Bose–Bose mixture on the chain of linked squares at filling 1/2 + 1/4

Each site of the infinite chain of linked squares (rings ABAB, each joined to the next by a link between A sites) holds any number of bosons a and b, with n = n_a + n_b. An A site (1/2 of all) has 2 ring bonds and 1 link bond, and a B site has 2 ring bonds.
H = −Σ_ring K_ij − ¼ Σ_link K_ij + Σ u_i, with K_ij = a_i†a_j + b_i†b_j + h.c. and u = ¾n_a(n_a − 1) + ¾n_b(n_b − 1) + 3n_a n_b.
Bound e, the lowest energy per site at mean density ⟨n_a⟩ = 1/2 and ⟨n_b⟩ = 1/4.

Bounds and percentage ranges are rounded outwards (lower ends down, upper ends up). Gaps and other percentages come from the printed numbers.

Anderson's bound writes H as a sum of overlapping cluster Hamiltonians h, each at least its lowest level. A chemical potential handles the density: replacing u by v = u + 1.44n shifts e by 1.08. Each h conserves N = Σ n, so small N can be diagonalized (levels at or near the minimum are rounded down, to certified floors). For the tail of large N, h is bounded by a sum of one-site floors, since ±K_ij ≤ n_i + n_j, and minimizing over the composition gives u ≥ ¾n² − ¾n.
A ring bond, from A to B, has h = −K₁₂ + (4/9)v₁ + ½v₂. On |0, ab⟩, |b, a⟩, |a, b⟩, |ab, 0⟩ it is [2.94, −1, −1, 0; −1, 1.36, 0, −1; −1, 0, 1.36, −1; 0, −1, −1, 196/75]. For N = 0…3 the lowest levels, with their (N_a, N_b), are 0, −0.3208 (1, 0), −0.32 (2, 0), 0.018 (3, 0). For whole n the floor is (1/3)n² − (52/75)n ≥ 0.6n − 94/75 on A and 0.375n² − 0.655n ≥ 0.6n − 1.01 on B, so h ≥ 0.6N − 679/300, which is at least 0.1366 from N = 4 on.
A link bond has h = −¼K₁₂ + (1/9)(v₁ + v₂). On |a, b⟩, |ab, 0⟩ (symmetrized) it is [0.32, −1/2; −1/2, 49/75]. For N = 0…3 the lowest levels, with their (N_a, N_b), are 0, −0.09 (1, 0), −0.1036 (2, 0), −0.038 (3, 0). For whole n the floor is (1/12)n² − (13/75)n ≥ 0.1n − 16/75 on each end, so h ≥ 0.1N − 32/75, which is at least −0.0267 from N = 4 on.
So e ≥ −1.08 − 0.3208 + 1/4 × (−0.1036) ≥ −1.427.

For the star of bonds around an A site, let h be 0.99u + 1.28n at the centre, plus the mean of u + 1.39n − 2K over its 2 ring neighbours, plus 0.01u + 0.11n − 0.125K for its link neighbour. For N = 0…5 the lowest levels, with their (N_a, N_b), are 0, −0.467 (1, 0), −0.6487 (2, 0), −0.645 (3, 0), −0.599 (4, 0), −0.527 (5, 0), and none is below −0.435 from there to N = 14. For whole n the floor is 0.7425n² − 1.5875n ≥ 0.15n − 0.995 on the centre, 0.375n² − 0.68n ≥ 0.15n − 0.455 on each of 2 tips and 0.0075n² − 0.0225n ≥ 0.15n − 0.99 on one tip, so h ≥ 0.15N − 2.895, which is at least −0.645 from N = 15 on. The stars add up to H with u replaced by u + 1.39n, so e ≥ −1.0425 + 1/2 × (−0.6487) ≥ −1.367.

Trial states bound e from above. The best Gutzwiller product of one-site states that was found without phase separation has probabilities P(0), P(1), … ≈ 0.381, 0.475, 0.130, 0.013, 0.001, <0.001, … with |⟨a⟩| = 0.70 and |⟨b⟩| = 0.48 on A, and 0.410, 0.467, 0.113, 0.010, <0.001, … with |⟨a⟩| = 0.67 and |⟨b⟩| = 0.47 on B. From its unrounded amplitudes, on-site energy 0.312 and hopping −1.482 give e ≤ −1.170. Products of clusters of 2 sites, holding 1/2 of the ring bonds, give −1.191. Matrix-product states of bond dimension 2, 4 and 8 give −1.228, −1.309 and −1.312. Separating the species, each at density 3/4, in a matrix-product state, gives 2/3 × (−1.322) + 1/3 × (−1.322), or e ≤ −1.322.

In the table, a cluster's bonds first have equal weights within a class, each with its share of its ends. Then each u, n_a, n_b and bond gets its own weight. The chemical potential is optimized for every entry. Sectors up to the listed N (lower for a row's smaller clusters) are certified one by one, on symmetric states, which hold the lowest level by Perron–Frobenius. An asterisk means that the tail's floor is reached, so a higher N could do better. Gaps from the reweighted bounds to −1.322 are relative to T = 1.54, the size of the hopping energy in the phase-separated state.
clusters | sites | N ≤ | states in the largest sector | e ≥ (equal) | e ≥ (reweighted) | gap | seconds
bonds | 2, 2 | 18 | 100 | −1.427 | −1.425 | 6.7% | 3
pairs of adjacent bonds of one class + link bonds | 3, 3, 2 | 7 | 78 | −1.390 | −1.383 | 4.0% | 1
stars | 4, 3 | 17 | 18525 | −1.373 | −1.366* | 2.9% | 56
4-rings + link bonds | 4, 2 | 8 | 349 | −1.368 | −1.366 | 2.9% | 1

For the stars, leaving the weights of n, of u or of the bonds unoptimized gives −1.370, −1.372 or −1.370. With all weights free, also making equivalent sites agree on every P(n) up to n = 4 gives −1.364. Thus −1.364 ≤ e ≤ −1.322, and the Gutzwiller bound is too high by 9.8% to 13% of T.

With the hopping scaled by s, using reweighted 4-rings + link bonds:
s | e ≥ | Gutzwiller e ≤
1/4 | −0.249 | −0.165
1/2 | −0.602 | −0.460
3/4 | −0.980 | −0.805
5/4 | −1.757 | −1.544
3/2 | −2.150 | −1.925
2 | −2.941 | −2.698
As e is concave in s, the true hopping energy at s = 1 is at least (−2.941 + 1.322)/1 = −1.619 and at most (−1.322 + 0.602)/0.5 = −1.44.